A sum of squares for a multi-spin Ising model in a transverse field on a graph of six sites and ten bonds

Each site has a spin ½ with Pauli matrices X, Y, Z, and a string is a product of these. Enclose the lowest eigenvalue E₀ of
  (a) H = −Z₁Z₂Z₃ − 2Z₂Z₃Z₄ − 2Z₂Z₃Z₅ − 2Z₂Z₄Z₅ − 2Z₃Z₄Z₅ − Z₄Z₅Z₆ − 3X₁ − 3X₂ − 3X₃ − 3X₄ − 3X₅ − 3X₆
  (b) H = 2Z₁Z₂Z₃ + Z₂Z₃Z₄ + Z₂Z₃Z₅ + Z₂Z₄Z₅ + Z₃Z₄Z₅ + 2Z₄Z₅Z₆ − X₁ − 3X₂ − 3X₃ − 3X₄ − 3X₅ − X₆

Bounds are rounded outwards (lower ones down, upper ones up). Unless stated otherwise, percentages come from the rounded numbers as printed.

(a) Giving each term its own lowest eigenvalue, E₀ ≥ −28. The aim is to write the energy as a constant plus squares A†A, whose means cannot be negative. H is unchanged by the site permutations (1 6)(2 4 3 5) and (2 3). Average the ground state over the group that these generate, and write ≃ between operators that then have equal means. Then H ≃ −2Z₁Z₂Z₃ − 8Z₂Z₃Z₄ − 6X₁ − 12X₂. In A†A, two strings with real coefficients leave a cross term only if they commute, and a relative factor i reverses that. Take
  A₁ = 3 − Z₄Z₅Z₆ − 3X₆
    A₁² = 19 − 6Z₄Z₅Z₆ − 18X₆ ≃ 19 − 6Z₁Z₂Z₃ − 18X₁
  A₂ = 6 − 3Z₂Z₄Z₅ − 6X₂ + iY₄ − iY₂Z₃Z₄
    A₂†A₂ = 83 − 36Z₂Z₄Z₅ − 72X₂ − 6Z₂X₄Z₅ + 6X₂Z₃Z₅ − 12Z₂Z₃Z₄ ≃ 83 − 48Z₂Z₃Z₄ − 72X₂
Let W = 2A₁² + A₂†A₂, and compare it with the energy term by term:
operator | coefficient in W | in 6H
Z₁Z₂Z₃ | 2·(−6) = −12 | −12
Z₂Z₃Z₄ | −48 | −48
X₁ | 2·(−18) = −36 | −36
X₂ | −72 | −72
1 | 2·19 + 83 = 121 | 0
So 6H ≃ W − 121. As ⟨W⟩ ≥ 0, E₀ ≥ −121/6 ≥ −20.1667.

For an upper bound, start from the state with X₁ = X₂ = X₃ = X₄ = X₅ = X₆ = 1. With c = cos θ and s = sin θ, U = exp(iθG/2) has U†PU = cP + i·sPG if P anticommutes with G. Apply U in turn for
  G = Z₂Z₄Y₅, c₁ = 40/41, s₁ = 9/41
  G = Z₂Y₃Z₅, c₂ = 40/41, s₂ = 9/41
  G = Z₃Y₄Z₅, c₃ = 40/41, s₃ = 9/41
  G = Z₂Z₃Y₄, c₄ = 40/41, s₄ = 9/41
Only products of the fixed strings have nonzero means in the starting state, so ⟨Z₁Z₂Z₃⟩ = ⟨Z₄Z₅Z₆⟩ = 0, ⟨Z₂Z₃Z₄⟩ = c₁c₃s₄ = 14400/68921, ⟨Z₂Z₃Z₅⟩ = s₂ = 9/41, ⟨Z₂Z₄Z₅⟩ = s₁c₃c₄ = 14400/68921, ⟨Z₃Z₄Z₅⟩ = c₁s₃c₄ = 14400/68921, ⟨X₁⟩ = ⟨X₆⟩ = 1, ⟨X₂⟩ = c₁c₂c₄ = 64000/68921, ⟨X₃⟩ = c₂c₃c₄ = 64000/68921, ⟨X₄⟩ = c₁c₃c₄ = 64000/68921, ⟨X₅⟩ = c₁c₂c₃ = 64000/68921. This gives ⟨H⟩ = −2·(14400/68921) − 2·(9/41) − 2·(14400/68921) − 2·(14400/68921) − 3 − 3·(64000/68921) − 3·(64000/68921) − 3·(64000/68921) − 3·(64000/68921) − 3 ≤ −18.8358.

Hence −20.1667 ≤ E₀ ≤ −18.8358, a gap of 7.1% of the trial energy's depth below the spectrum's mean (at 0). Numerically (uncertified) E₀ ≈ −19.1108, so the lower bound has 79% of the slack. Of the unrounded lower bound's slack in the ground state, in shares rounded to add up, the squares in turn hold 12%, 88%.

(b) Term by term, E₀ ≥ −22. Average as before. Then H ≃ 4Z₁Z₂Z₃ + 4Z₂Z₃Z₄ − 2X₁ − 12X₂. Take
  A₁ = 10 + 3Z₁Z₂Z₃ + Z₂Z₃Z₄ + 2Z₂Z₃Z₅ − 9X₂ − Z₂Z₆
    A₁² = 196 + 60Z₁Z₂Z₃ + 20Z₂Z₃Z₄ + 40Z₂Z₃Z₅ − 180X₂ − 20Z₂Z₆ + 6Z₁Z₄ + 12Z₁Z₅ − 6Z₁Z₃Z₆ + 4Z₄Z₅ − 2Z₃Z₄Z₆ − 4Z₃Z₅Z₆ ≃ 196 + 60Z₁Z₂Z₃ + 60Z₂Z₃Z₄ − 180X₂ − 2Z₁Z₄ − 6Z₁Z₂Z₆ + 4Z₂Z₃ − 6Z₁Z₂Z₄
  A₂ = 6Z₄Z₅Z₆ − 5iZ₄Z₅Y₆ + Z₃Z₄ + Z₁Z₃Z₄Z₅
    A₂†A₂ = 63 − 60X₆ + 12Z₃Z₅Z₆ + 12Z₁Z₃Z₆ + 2Z₁Z₅ ≃ 63 − 60X₁ + 12Z₁Z₂Z₄ + 12Z₁Z₂Z₆ + 2Z₁Z₄
Let W = 2A₁² + A₂†A₂:
operator | in W | in 30H
Z₁Z₂Z₃ | 2·60 = 120 | 120
Z₂Z₃Z₄ | 2·60 = 120 | 120
X₁ | −60 | −60
X₂ | 2·(−180) = −360 | −360
Z₁Z₄ | 2·(−2) + 2 = −2 | 0
Z₁Z₂Z₆ | 2·(−6) + 12 = 0 | 0
Z₂Z₃ | 2·4 = 8 | 0
Z₁Z₂Z₄ | 2·(−6) + 12 = 0 | 0
1 | 2·196 + 63 = 455 | 0
So 30H ≃ W − 455 + 2Z₁Z₄ − 8Z₂Z₃. As ⟨W⟩ ≥ 0 and no string's mean exceeds 1 in size, E₀ ≥ (−455 − 2 − 8)/30 = −31/2 = −15.5.

For an upper bound, take these blocks side by side (unnormalized, with Z = 1 on ↑):
  3|↑↑↑⟩ + 4|↑↑↓⟩ + 4|↑↓↑⟩ + 3|↑↓↓⟩ + 4|↓↑↑⟩ + 3|↓↑↓⟩ + 3|↓↓↑⟩ + 4|↓↓↓⟩ on sites 1, 2 and 3, with ⟨X₁⟩ = ⟨X₂⟩ = ⟨X₃⟩ = 24/25, ⟨Z₂⟩ = ⟨Z₃⟩ = ⟨Z₂Z₃⟩ = 0, ⟨Z₁Z₂Z₃⟩ = −7/25
  3|↑↑↑⟩ + 4|↑↑↓⟩ + 4|↑↓↑⟩ + 3|↑↓↓⟩ + 4|↓↑↑⟩ + 3|↓↑↓⟩ + 3|↓↓↑⟩ + 4|↓↓↓⟩ on sites 4, 5 and 6, with ⟨X₄⟩ = ⟨X₅⟩ = ⟨X₆⟩ = 24/25, ⟨Z₄⟩ = ⟨Z₅⟩ = ⟨Z₄Z₅⟩ = 0, ⟨Z₄Z₅Z₆⟩ = −7/25
A term's mean is the product of its parts' means in the blocks. This gives ⟨H⟩ = 2·(−7/25) + 2·(−7/25) − 24/25 − 3·(24/25) − 3·(24/25) − 3·(24/25) − 3·(24/25) − 24/25 = −14.56.

Hence −15.5 ≤ E₀ ≤ −14.56, a gap of 6.5% of the trial energy's depth below the spectrum's mean (at 0). Numerically E₀ ≈ −14.8219, so the lower bound has 72% of the slack. The squares hold 26%, 26%, and the leftover terms 48%.